Delsarte–Yudin bounds for 51 particles on the sphere S² with the Riesz repulsion 1/r^(3/2)

N = 51 classical particles lie on the unit sphere in ℝ³, and r is the chord between two. The energy E sums 1/r^(3/2) over all 1275 pairs, and E₀ is its minimum.

Bounds are rounded outwards (lower ones down, upper ones up). Gaps come from the printed bounds.

With t = x·y = 1 − r²/2, a pair has f(t) = 1/(2 − 2t)^(3/4). The zonal polynomials of S² are P₁ = t, P₂ = (3t² − 1)/2, P₃ = (5t³ − 3t)/2, P₄ = (35t⁴ − 30t² + 3)/8, P₅ = (63t⁵ − 70t³ + 15t)/8, P₆ = (231t⁶ − 315t⁴ + 105t² − 5)/16, P₇ = (429t⁷ − 693t⁵ + 315t³ − 35t)/16, … By the addition theorem, each structure factor S_k = 1 + (2/51) Σ_pairs P_k(t) is a sum of squares. For h = Σ c_k P_k,
E = 1300.5 c₀ − 25.5 h(1) + Σ_pairs (f − h) + 25.5 Σ_(k≥1) c_k S_k,
so E₀ ≥ 1300.5 c₀ − 25.5 h(1) if h ≤ f and c₁, c₂, … ≥ 0.

Where should h touch f? The uniform moments are ⟨t^j⟩ = 0, 1/3, 0, 1/5, 0, 1/7, 0, 1/9, 0, … If S₁ to S_m vanished, a particle's 50 partners would have Σ t^j = 51⟨t^j⟩ − 1 = −1, 16, −1, 46/5, −1, 44/7, −1, 14/3, −1, … up to j = m. Rule m, the Gauss or Radau quadrature for these sums, puts w partners at each root t of a polynomial. As f's derivatives are nonnegative, its Hermite interpolant there is an h ≤ f. Each has c_k ≥ 0, and proves E₀ ≥ 25.5 Σ w f. The last column is the rule's own 1 + Σ w P_(m+1)(t), which no real configuration can make negative. The table skips some m, and its entries are calculated from the unrounded t and w.
m | polynomial | t (w) | f(t) | lower bound | S_(m+1)
1 | 50t + 1 | −0.020 (50) | 0.5858 | 746 | −24
2 | (t + 1)(49t − 15) | −1 (12.48), 0.306 (37.52) | 0.3536, 0.7821 | 860 | −26
3 | 47t² + 2t − 15 | −0.587 (24.94), 0.544 (25.06) | 0.4206, 1.072 | 952 | −18
4 | (t + 1)(75t² − 26t − 15) | −1 (5.53), −0.306 (25.54), 0.653 (18.93) | 0.3536, 0.4866, 1.315 | 1001 | −19
6 | (t + 1)(455t³ − 155t² − 195t + 31) | −1 (3.1), −0.587 (16.31), 0.149 (19.29), 0.779 (11.3) | 0.3536, 0.4205, 0.6711, 1.843 | 1063.9 | −14
7 | 1225t⁴ + 140t³ − 990t² − 60t + 93 | −0.866 (8.59), −0.361 (16.12), 0.299 (16.18), 0.813 (9.11) | 0.3725, 0.4720, 0.7763, 2.089 | 1081.3 | −11
9 | 546t⁵ + 105t⁴ − 560t³ − 70t² + 110t + 5 | −0.911 (5.76), −0.560 (11.65), −0.045 (13.91), 0.475 (11.91), 0.848 (6.76) | 0.3659, 0.4260, 0.5754, 0.9640, 2.438 | 1097.65 | −7.8
11 | 1155t⁶ + 462t⁵ − 1365t⁴ − 420t³ + 385t² + 70t − 15 | −0.940 (3.92), −0.695 (8.31), −0.311 (10.97), 0.135 (11.37), 0.552 (9.53), 0.859 (5.9) | 0.3618, 0.4002, 0.4854, 0.6629, 1.085, 2.586 | 1101.93 | −1.7
12 | (t + 1)(1287t⁶ + 330t⁵ − 1485t⁴ − 300t³ + 405t² + 50t − 15) | −1 (0.69), −0.897 (4.49), −0.648 (8.1), −0.278 (10.51), 0.151 (10.99), 0.556 (9.34), 0.860 (5.86) | 0.3536, 0.3678, 0.4088, 0.4947, 0.6722, 1.094, 2.592 | 1102.08 | 7.1
At m = 13, the rule has a root outside (−1, 1). Rule 12 has S₁₄ = 9.7, S₁₅ = −6.6, S₁₆ = −0.13, S₁₇ = 0.32, S₁₈ = 0.085.

For an explicit h of degree 6, round the nodes to −1, −0.6, −0.6, 0.1, 0.1, 0.8, 0.8 (doubled where h is tangent). Calculated unrounded and shown to 4 decimals, f's divided differences are
order 0: 0.3536, 0.418, 0.418, 0.6435, 0.6435, 1.9882, 1.9882
order 1: 0.161, 0.1959, 0.3222, 0.5362, 1.921, 7.4557
order 2: 0.0872, 0.1804, 0.3058, 1.9782, 7.9067
order 3: 0.0847, 0.1792, 1.1946, 8.4693
order 4: 0.0859, 0.7253, 5.1963
order 5: 0.3552, 3.1935
order 6: 1.5768
h = 0.3536 + 0.161(t + 1) + 0.0872(t + 1)(t + 0.6) + 0.0847(t + 1)(t + 0.6)² + 0.0859(t + 1)(t + 0.6)²(t − 0.1) + 0.3552(t + 1)(t + 0.6)²(t − 0.1)² + 1.5768(t + 1)(t + 0.6)²(t − 0.1)²(t − 0.8)
= 0.5911 + 0.507t + 0.2363t² − 0.6486t³ + 0.0552t⁴ + 2.2474t⁵ + 1.5768t⁶
= 0.9061 + 1.081 P₁ + 0.9399 P₂ + 0.7394 P₃ + 0.5041 P₄ + 0.2854 P₅ + 0.1092 P₆.
Here f − h = (t + 1)(t + 0.6)²(t − 0.1)²(t − 0.8)² f⁽⁷⁾(ξ)/5040 ≥ 0, h(1) = 4.565 and E₀ ≥ 1061.

Rule 12 violates S₁₅ ≥ 0. Linear programs go further, with h ≤ f proved in interval arithmetic.
degree | k > 12 held at S_k ≈ 0 | nearest shells t (w) with w ≥ 0.01, uncertified | lower bound | next S_k ≤ −0.002 (k ≤ 34) | seconds
15 | 15 | 0.157 (10.78), 0.557 (9.29), 0.86 (5.85) | 1102.10 | S₁₆ = −6.2 | 0.2
16 | 15, 16 | 0.173 (9.96), 0.56 (9.17), 0.86 (5.84) | 1102.14 | S₁₇ = −5.9 | 0.1
17 | 15, 16, 17 | 0.261 (5.18), 0.567 (8.72), 0.86 (5.8) | 1102.24 | S₁₈ = −2.7 | 0.1
18 | 15, 16, 17, 18 | 0.33 (3.54), 0.571 (8.33), 0.86 (5.79) | 1102.27 | S₁₉ = −4.2 | 0.1
34 | 15, 16, 17, 18, 19, 20, 21, 25, 26, 30, 31, 32 | 0.497 (5.52), 0.613 (4.41), 0.861 (5.69) | 1102.463 | – | 0.3

The best of 1000 numerical descents has, numerically, the point group D3, 9 kinds of site and the Delaunay coordinations 5 (×12), 6 (×39), with t from −0.991 to 0.881. Its verified energy gives 1102.463 ≤ E₀ ≤ 1103.450. Random positions average 1803.1, so the correlation energy (the amount that the upper bound saves) is 699.7. Relative to the correlation energy, the gap is 51% at degree 1, 35% at 2, 22% at 3, 15% at 4, 5.7% at 6, 3.2% at 7, 0.83% at 9, 0.22% at 11, 0.20% at 12, 0.19% at 15, 0.19% at 16, 0.17% at 17, 0.17% at 18 and 0.14% at 34.

Of the remaining gap of 0.987, Σ (f − h) supplies 48.9% (all shares are uncertified, and from unrounded values). Here the trial's pairs are assigned to the relaxed optimum's nearest shell in t, for the first 7 of 12:
r | partners, relaxed | partners, trial | share of gap
0.527 | 5.69 | 6 | 41.3%
0.880 | 4.41 | 4.35 | 0.5%
1.003 | 5.52 | 5.18 | 0.2%
1.253 | 2.51 | 2 | 0.1%
1.299 | 4.87 | 6 | under 0.1%
1.403 | 4.48 | 4.24 | under 0.1%
1.584 | 3.71 | 2.82 | under 0.1%
The S_k supply 51.1%, with 16.0% from those that the next table leaves out. Forbidding P_k at degree 34 adds the last column to the relative gap. A 0 means zero within the solvers' tolerance.
k | c_k | relaxed S_k | trial S_k | share of gap | loss
1 | 1.28 | 0 | 0 | 0% | 83%
2 | 1.21 | 0 | 6.0×10⁻⁵ | 0.2% | 46%
9 | 0.103 | 0 | 0.071 | 18.8% | 1.3%
10 | 0.0449 | 0 | 0.0087 | 1.0% | 0.59%
11 | 0.0164 | 0 | 0.035 | 1.5% | 0.19%
12 | 0 | 0.86 | 1.8 | 0% | 0
13 | 0 | 8.4 | 6.9 | 0% | 0
14 | 0 | 2.1 | 1.7 | 0% | 0
15 | 0.00606 | 0 | 0.037 | 0.6% | 0.036%
16 | 0.00625 | 0 | 0.46 | 7.4% | 0.027%
17 | 0.00848 | 0 | 0.25 | 5.6% | 0.029%

No slack term can exceed the gap, so a ground state has every r ≥ 0.31 (by interval bounds on the last f − h; the trial's least is 0.487) and S₁ ≤ 0.987/(25.5c₁) ≤ 0.031, or |Σx| ≤ 1.3.